BH₃⁷⁺ as an irregular cluster: a two-sided bound from Temple's inequality, with the next level bounded by Sturmians

An electron moves around these fixed nuclei, with positions (x, y, z) in bohr:
  1: charge 5 at (0.01, 0.01, −0.01)
  2: charge 1 at (−0.41, −0.02, 0.36)
  3: charge 1 at (−0.46, −0.37, 0.03)
  4: charge 1 at (0.14, −0.35, 0.3)
E is the ground-state energy. In atomic units, without the constant repulsion between the nuclei, H = −∇²/2 + V, where V is the sum over the nuclei of −(charge)/(distance from the nucleus). Write Δ for ∇².
A variational calculation with many Gaussians gives E ≈ −18.035 (computed). It guides the search, but the proof does not rely on it. The task is to bound E from both sides, without a basis set. Proved bounds are rounded outwards at each step, and the window comes from the printed bounds.

Let E₁ be the next level. On these states (H − E)(H − E₁) ≥ 0, as no level lies between. For a trial state with mean ⟨H⟩ < E₁ and variance σ² = ⟨H²⟩ − ⟨H⟩², that gives
  ⟨H⟩ − σ²/(E₁ − ⟨H⟩) ≤ E ≤ ⟨H⟩ (Temple's inequality).
E₁ may be replaced by a proved lower bound that is still above ⟨H⟩, but not by a variational estimate, which is too high. So first bound E₁ from below.

Let T = (k² − ∇²)/2. By the Birman–Schwinger principle, H has as many levels below −k²/2 as −kT⁻¹V has eigenvalues above k. For one nucleus of charge Z, that operator's eigenvalues are Z/n, and its eigenfunctions are the Sturmians of shell n, which are hydrogen-like orbitals that all have the exponent k. Keep the shells n ≤ N on each nucleus, and raise its other eigenvalues to Z/(N + 1). In the inner product ⟨f|T|g⟩, that gives
  −kT⁻¹V ≤ C + F,
where the number C is the sum of Z/(N + 1) over the nuclei, and F is the sum of Z(1/n − 1/(N + 1)) times the projection on each shell that is kept. F has finite rank, so its eigenvalues are those of a small matrix of the Sturmians' overlaps. These are polynomials times exponentials, such as (1 + kR) exp(−kR) for two 1s Sturmians a distance R apart. If C plus F's second largest eigenvalue on these states is at most k, then E₁ ≥ −k²/2. Here are the smallest such k, rounded up, as shells are added:
  N | size of the matrix | C | k | F's two largest eigenvalues | −k²/2, rounded down
  1 | 4 | 4.000 | 4.62 | 2.656, 0.611 | −10.7
  2 | 20 | 2.667 | 4.19 | 3.844, 1.520 | −8.8
One more step, not shown, raises the bound by less than 5% of its distance from the computed E, so it is not kept. At k = 4.19, the condition was verified in interval arithmetic, which proves E₁ ≥ −8.8.

Terms that are alike share a coefficient, and are written as sums:
  Σ is over all the nuclei
  Σ_A is over nucleus 1
  Σ_B is over nucleus 2
  Σ_C is over nucleus 3
  Σ_D is over nucleus 4
  Σ_K is over the pair (1, 4), 0.49 apart
  Σ_L is over the pair (2, 3), 0.48 apart
  Σ_M is over the pair (1, 2), 0.56 apart
  Σ_N is over the pair (1, 3), 0.61 apart
  Σ_O is over the pair (2, 4), 0.64 apart
  Σ_P is over the pair (3, 4), 0.66 apart
  Σ_U is over the triple (1, 2, 4)
Inside a sum, a, b and d are the electron's distances from the first, second and third nucleus. So |∇a| = 1 and Δa = 2/a, and c = ∇a·∇b is the cosine of the angle between the directions to the two nuclei. Also r² = x² + y² + z².

Now take ψ = P, with P a combination of Slater-like functions, so that Hψ = VP − ΔP/2. The variance is the mean square of Hψ/ψ − ⟨H⟩, the deviation of the local energy. The tables of regions show where that is large, but do not steer the search. Each round scans a fixed list of functions, with exponents and constants sized from the variational calculation, skipping any that are nearly combinations of those in use. Of the candidates that do not raise ⟨H⟩ too far, it keeps the one that gives the least σ². The others shown are sampled afterwards, favouring a low σ² or ⟨H⟩ but leaving out near-ties with the one kept. These rounds are only computed, and the last state is then treated rigorously.

Using the computed E, draw an exponent at random near 0.9√(−2E), and round it. Start with equal orbitals on all the nuclei, P = Σ(exp(−5.7a)).
Then ⟨H⟩ ≈ −12.0 and σ² ≈ 320. Temple's correction is about 320/3.2 ≈ 100.

Round 1. The variance comes from these regions:
  region | probability | share of σ² | mean deviation there
  within 0.2 of nucleus 1 | 9% | 4% | −12
  within 0.2 of nucleus 2 | 9% | 29% | 17
  within 0.2 of nucleus 3 | 9% | 29% | 18
  within 0.2 of nucleus 4 | 8% | 28% | 17
  in between | 60% | 9% | −5
  over 0.5 from every nucleus | 5% | 1% | −6
Some of the candidates have these Laplacians:
  f = Σ_A(exp(−5.7a)), Δf = Σ_A((32.49 − 11.4/a) exp(−5.7a)).
  f = Σ_L((b² − a²) exp(−10b)), Δf = Σ_L((20a²/b − 60b − 100a² + 40ac + 100b²) exp(−10b)).
  f = Σ_D(exp(−5.7a)/(0.3 + a)), Δf = Σ_D((−11.4/(a(0.3 + a)) + 32.49/(0.3 + a) − 2/(a(0.3 + a)²) + 11.4/(0.3 + a)² + 2/(0.3 + a)³) exp(−5.7a)).
  f = Σ_L(exp(−2.85a − 2.85b)/(a + b)), Δf = Σ_L((−5.7/(a(a + b)) − 5.7/(b(a + b)) + 16.245(1 + c)/(a + b) − 2/(a(a + b)²) − 2/(b(a + b)²) + 11.4(1 + c)/(a + b)² + 4(1 + c)/(a + b)³) exp(−2.85a − 2.85b)).
  f = Σ_N(exp(−4.56a − 1.14b)), Δf = Σ_N((−9.12/a − 2.28/b + 1.2996(17 + 8c)) exp(−4.56a − 1.14b)).
With the coefficients that minimize σ² for each of the 90 candidates, the results include:
  function | its coefficient | ⟨H⟩ | σ²
  Σ_A(exp(−5.7a)) | 34 | −17.81 | 15.5
  Σ_L((b² − a²) exp(−10b)) | 2.3 | −12.67 | 251
  Σ_D(exp(−5.7a)/(0.3 + a)) | −0.17 | −12.48 | 263
  Σ_L(exp(−2.85a − 2.85b)/(a + b)) | −0.40 | −12.51 | 318
  Σ_N(exp(−4.56a − 1.14b)) | 74 | −17.70 | 9.60
Keep Σ_N(exp(−4.56a − 1.14b)). Rounded, P = Σ(exp(−5.7a)) + 70 Σ_N(exp(−4.56a − 1.14b)).
Then ⟨H⟩ ≈ −17.7 and σ² ≈ 9.6. Temple's correction is about 9.6/8.9 ≈ 1.1.

Round 2. The variance comes from these regions:
  region | probability | share of σ² | mean deviation there
  within 0.2 of nucleus 1 | 29% | 50% | −1.3
  within 0.2 of nucleus 2 | 1% | under 0.5% | −0.9
  within 0.2 of nucleus 3 | 2% | 11% | 6
  within 0.2 of nucleus 4 | 2% | 1% | −2.3
  in between | 61% | 38% | 0.5
  over 0.5 from every nucleus | 5% | under 0.5% | −0.1
Some of the candidates have these Laplacians:
  f = Σ_K(b² exp(−5.7a)), Δf = Σ_K((6 − 11.4b²/a + 32.49b² − 22.8bc) exp(−5.7a)).
  f = Σ_N(b exp(−5.7a)), Δf = Σ_N((2/b − 11.4b/a + 32.49b − 11.4c) exp(−5.7a)).
  f = Σ_N(a exp(−5.7b)), Δf = Σ_N((2/a − 11.4a/b + 32.49a − 11.4c) exp(−5.7b)).
  f = Σ_N((a − b) exp(−5.7a)), Δf = Σ_N((2/a − 11.4(a − b)/a − 2/b + 11.4(c − 1) + 32.49(a − b)) exp(−5.7a)).
With the coefficients that minimize σ² for each of the 89 candidates, the results include:
  function | its coefficient | ⟨H⟩ | σ²
  Σ_K(b² exp(−5.7a)) | 17 | −17.702 | 8.34
  Σ_N(b exp(−5.7a)) | 38 | −17.969 | 1.34
  Σ_N(a exp(−5.7b)) | −1.4 | −17.727 | 9.19
  Σ_N((a − b) exp(−5.7a)) | −21 | −17.916 | 3.00
Keep Σ_N(b exp(−5.7a)). Rounded, P = Σ(exp(−5.7a)) + 80 Σ_N(exp(−4.56a − 1.14b)) + 40 Σ_N(b exp(−5.7a)).
Then ⟨H⟩ ≈ −17.97 and σ² ≈ 1.4. Temple's correction is about 1.4/9.2 ≈ 0.15.

Round 3. The variance comes from these regions:
  region | probability | share of σ² | mean deviation there
  within 0.2 of nucleus 1 | 31% | 13% | −0.4
  within 0.2 of nucleus 2 | 1% | 5% | −2.5
  within 0.2 of nucleus 3 | 1% | 12% | 3.3
  within 0.2 of nucleus 4 | 1% | 13% | −3.4
  in between | 59% | 48% | 0.1
  over 0.5 from every nucleus | 7% | 9% | 1.3
Some of the candidates have these Laplacians:
  f = z exp(−5.7√(0.2 + r²))/(0.2 + r²), Δf = (−28.5z/((0.2 + r²)√(0.2 + r²)) − 10z/(0.2 + r²)² + 32.49r²z/(0.2 + r²)² + 28.5r²z/((0.2 + r²)²√(0.2 + r²)) + 8r²z/(0.2 + r²)³) exp(−5.7√(0.2 + r²)).
  f = Σ_K(exp(−5.7a)/(0.3 + b)), Δf = Σ_K((−11.4/(a(0.3 + b)) + 32.49/(0.3 + b) − 2/(b(0.3 + b)²) + 11.4c/(0.3 + b)² + 2/(0.3 + b)³) exp(−5.7a)).
  f = Σ_P((a + b) exp(−2.85a − 2.85b)), Δf = Σ_P((2/a − 5.7(a + b)/a + 2/b − 5.7(a + b)/b − 11.4(1 + c) + 16.245(1 + c)(a + b)) exp(−2.85a − 2.85b)).
  f = Σ_O(ab exp(−7.5a − 7.5b)), Δf = Σ_O((2a/b + 2b/a − 15a(2 + c) − 15b(2 + c) + 2c + 112.5ab(1 + c)) exp(−7.5a − 7.5b)).
With the coefficients that minimize σ² for each of the 88 candidates, the results include:
  function | its coefficient | ⟨H⟩ | σ²
  z exp(−5.7√(0.2 + r²))/(0.2 + r²) | 21 | −18.002 | 0.908
  Σ_K(exp(−5.7a)/(0.3 + b)) | 8.7 | −17.999 | 0.766
  Σ_P((a + b) exp(−2.85a − 2.85b)) | no gain (meaning under about 1%)
  Σ_K(b² exp(−5.7a)) | −15 | −18.001 | 0.959
  Σ_O(ab exp(−7.5a − 7.5b)) | 460 | −17.978 | 1.28
Keep Σ_K(exp(−5.7a)/(0.3 + b)). Rounded, P = Σ(exp(−5.7a)) + 90 Σ_N(exp(−4.56a − 1.14b)) + 40 Σ_N(b exp(−5.7a)) + 9 Σ_K(exp(−5.7a)/(0.3 + b)).
Then ⟨H⟩ ≈ −18.000 and σ² ≈ 0.77. Temple's correction is about 0.77/9.2 ≈ 0.084.

Round 4. The variance comes from these regions:
  region | probability | share of σ² | mean deviation there
  within 0.2 of nucleus 1 | 32% | 12% | 0.1
  within 0.2 of nucleus 2 | 1% | 12% | −3.2
  within 0.2 of nucleus 3 | 1% | 13% | 2.6
  within 0.2 of nucleus 4 | 2% | 7% | −1.5
  in between | 58% | 49% | −0.1
  over 0.5 from every nucleus | 6% | 7% | 0.8
Some of the candidates have these Laplacians:
  f = exp(−10√(0.05 + r²)), Δf = (100r²/(0.05 + r²) + 10r²/((0.05 + r²)√(0.05 + r²)) − 30/√(0.05 + r²)) exp(−10√(0.05 + r²)).
  f = Σ_N((b² − a²) exp(−10b)), Δf = Σ_N((20a²/b − 60b − 100a² + 40ac + 100b²) exp(−10b)).
  f = Σ_O((b² − a²) exp(−15b)), Δf = Σ_O((30a²/b − 90b − 225a² + 60ac + 225b²) exp(−15b)).
  f = Σ_L(exp(−5.7a − 2.85b)), Δf = Σ_L((−11.4/a − 5.7/b + 8.1225(5 + 4c)) exp(−5.7a − 2.85b)).
  f = Σ_M(exp(−4.56a − 1.14b)), Δf = Σ_M((−9.12/a − 2.28/b + 1.2996(17 + 8c)) exp(−4.56a − 1.14b)).
  f = Σ_O(exp(−2.85a − 2.85b)), Δf = Σ_O((−5.7/a − 5.7/b + 16.245(1 + c)) exp(−2.85a − 2.85b)).
With the coefficients that minimize σ² for each of the 87 candidates, the results include:
  function | its coefficient | ⟨H⟩ | σ²
  exp(−10√(0.05 + r²)) | 8.1 | −18.000 | 0.731
  Σ_N((b² − a²) exp(−10b)) | 1.4 | −18.002 | 0.693
  Σ_O((b² − a²) exp(−15b)) | 0.42 | −18.000 | 0.758
  Σ_L(exp(−5.7a − 2.85b)) | 4.2 | −18.001 | 0.722
  Σ_M(exp(−4.56a − 1.14b)) | 31 | −18.020 | 0.331
  Σ_O(exp(−2.85a − 2.85b)) | 44 | −18.019 | 0.423
Keep Σ_M(exp(−4.56a − 1.14b)). Rounded, P = Σ(exp(−5.7a)) + 70 Σ_N(exp(−4.56a − 1.14b)) + 37 Σ_N(b exp(−5.7a)) + 10 Σ_K(exp(−5.7a)/(0.3 + b)) + 30 Σ_M(exp(−4.56a − 1.14b)).
Then ⟨H⟩ ≈ −18.020 and σ² ≈ 0.33. Temple's correction is about 0.33/9.2 ≈ 0.036.

Round 5. The variance comes from these regions:
  region | probability | share of σ² | mean deviation there
  within 0.2 of nucleus 1 | 32% | 19% | 0.05
  within 0.2 of nucleus 2 | 1% | 3% | −0.9
  within 0.2 of nucleus 3 | 1% | 7% | 0.9
  within 0.2 of nucleus 4 | 1% | 16% | −1.5
  in between | 59% | 44% | −0.05
  over 0.5 from every nucleus | 6% | 11% | 0.7
Some of the candidates have these Laplacians:
  f = Σ_P(exp(−5.7a)/(0.3 + b)), Δf = Σ_P((−11.4/(a(0.3 + b)) + 32.49/(0.3 + b) − 2/(b(0.3 + b)²) + 11.4c/(0.3 + b)² + 2/(0.3 + b)³) exp(−5.7a)).
  f = Σ_M(a exp(−5.7b)), Δf = Σ_M((2/a − 11.4a/b + 32.49a − 11.4c) exp(−5.7b)).
  f = Σ_P((a² − b²) exp(−10a)), Δf = Σ_P((−60a + 20b²/a + 100a² − 100b² + 40bc) exp(−10a)).
With the coefficients that minimize σ² for each of the 86 candidates, the results include:
  function | its coefficient | ⟨H⟩ | σ²
  Σ_U((a + b + d) exp(−1.9a − 1.9b − 1.9d)) | 8.4 | −18.026 | 0.249
  Σ_P(exp(−5.7a)/(0.3 + b)) | −0.57 | −18.021 | 0.302
  Σ_O(exp(−2.85a − 2.85b)) | 17 | −18.028 | 0.198
  Σ_M(a exp(−5.7b)) | no gain
  Σ_P((a² − b²) exp(−10a)) | 0.90 | −18.021 | 0.303
Keep Σ_O(exp(−2.85a − 2.85b)). Rounded, P = Σ(exp(−5.7a)) + 150 Σ_N(exp(−4.56a − 1.14b)) + 80 Σ_N(b exp(−5.7a)) + 20 Σ_K(exp(−5.7a)/(0.3 + b)) + 50 Σ_M(exp(−4.56a − 1.14b)) + 17 Σ_O(exp(−2.85a − 2.85b)).
Then ⟨H⟩ ≈ −18.027 and σ² ≈ 0.20. Temple's correction is about 0.20/9.2 ≈ 0.022.

Round 6. The variance comes from these regions:
  region | probability | share of σ² | mean deviation there
  within 0.2 of nucleus 1 | 32% | 22% | −0.14
  within 0.2 of nucleus 2 | 1% | 2% | −0.1
  within 0.2 of nucleus 3 | 1% | 1% | 0.2
  within 0.2 of nucleus 4 | 1% | 13% | −0.6
  in between | 59% | 41% | 0.02
  over 0.5 from every nucleus | 6% | 21% | 0.8
Some of the candidates have these Laplacians:
  f = r² exp(−5.7√(0.05 + r²)), Δf = (6 + 32.49r⁴/(0.05 + r²) + 5.7r⁴/((0.05 + r²)√(0.05 + r²)) − 39.9r²/√(0.05 + r²)) exp(−5.7√(0.05 + r²)).
  f = Σ_C(a³ exp(−5.7a)), Δf = Σ_C((12a − 45.6a² + 32.49a³) exp(−5.7a)).
  f = z exp(−10√(0.05 + r²)), Δf = (100r²z/(0.05 + r²) + 10r²z/((0.05 + r²)√(0.05 + r²)) − 50z/√(0.05 + r²)) exp(−10√(0.05 + r²)).
  f = Σ_D(a exp(−10a)), Δf = Σ_D((2/a − 40 + 100a) exp(−10a)).
With the coefficients that minimize σ² for each of the 85 candidates, the results include:
  function | its coefficient | ⟨H⟩ | σ²
  Σ_K(b² exp(−5.7a)) | −9.2 | −18.0295 | 0.184
  r² exp(−5.7√(0.05 + r²)) | −44 | −18.0294 | 0.164
  Σ_N((a − b) exp(−5.7a)) | −3.1 | −18.0276 | 0.196
  Σ_C(a³ exp(−5.7a)) | −14 | −18.0279 | 0.194
  z exp(−10√(0.05 + r²)) | −70 | −18.0277 | 0.183
  z exp(−5.7√(0.2 + r²))/(0.2 + r²) | 6.9 | −18.0279 | 0.195
  Σ_D(a exp(−10a)) | 8.3 | −18.0288 | 0.172
Keep r² exp(−5.7√(0.05 + r²)). Rounded, P = Σ(exp(−5.7a)) + 170 Σ_N(exp(−4.56a − 1.14b)) + 90 Σ_N(b exp(−5.7a)) + 20 Σ_K(exp(−5.7a)/(0.3 + b)) + 50 Σ_M(exp(−4.56a − 1.14b)) + 20 Σ_O(exp(−2.85a − 2.85b)) − 40r² exp(−5.7√(0.05 + r²)).
Then ⟨H⟩ ≈ −18.029 and σ² ≈ 0.17. Temple's correction is about 0.17/9.2 ≈ 0.018.

Round 7. The variance comes from these regions:
  region | probability | share of σ² | mean deviation there
  within 0.2 of nucleus 1 | 32% | 17% | 0.01
  within 0.2 of nucleus 2 | 1% | 3% | −0.2
  within 0.2 of nucleus 3 | 1% | 2% | 0.2
  within 0.2 of nucleus 4 | 2% | 17% | −0.8
  in between | 59% | 54% | −0.01
  over 0.5 from every nucleus | 5% | 7% | 0.32
Some of the candidates have these Laplacians:
  f = Σ_K((a + b) exp(−2.85a − 2.85b)), Δf = Σ_K((2/a − 5.7(a + b)/a + 2/b − 5.7(a + b)/b − 11.4(1 + c) + 16.245(1 + c)(a + b)) exp(−2.85a − 2.85b)).
  f = Σ_B(a exp(−15a)), Δf = Σ_B((2/a − 60 + 225a) exp(−15a)).
With the coefficients that minimize σ² for each of the 84 candidates, the results include:
  function | its coefficient | ⟨H⟩ | σ²
  Σ_K(b² exp(−5.7a)) | −7.1 | −18.0305 | 0.158
  Σ_K((a + b) exp(−2.85a − 2.85b)) | 16 | −18.0325 | 0.119
  Σ_B(a exp(−15a)) | no gain
  Σ_D(a exp(−10a)) | 9.0 | −18.0307 | 0.138
Keep Σ_K((a + b) exp(−2.85a − 2.85b)). Rounded, P = Σ(exp(−5.7a)) + 140 Σ_N(exp(−4.56a − 1.14b)) + 79 Σ_N(b exp(−5.7a)) + 20 Σ_K(exp(−5.7a)/(0.3 + b)) + 50 Σ_M(exp(−4.56a − 1.14b)) + 14 Σ_O(exp(−2.85a − 2.85b)) − 60r² exp(−5.7√(0.05 + r²)) + 16 Σ_K((a + b) exp(−2.85a − 2.85b)).
Then ⟨H⟩ ≈ −18.032 and σ² ≈ 0.12. Temple's correction is about 0.12/9.2 ≈ 0.013.
One more round still finds a gain, but only seven rounds were planned, so stop here.

For the last state kept, integration with interval arithmetic on boxes, with separate bounds at the nuclei and far away, gives −18.0335 ≤ ⟨H⟩ ≤ −18.0313 and σ² ≤ 0.124. Temple's correction is at most 0.124/9.23 ≤ 0.0135, which proves −18.0470 ≤ E ≤ −18.0313, a window of 0.016.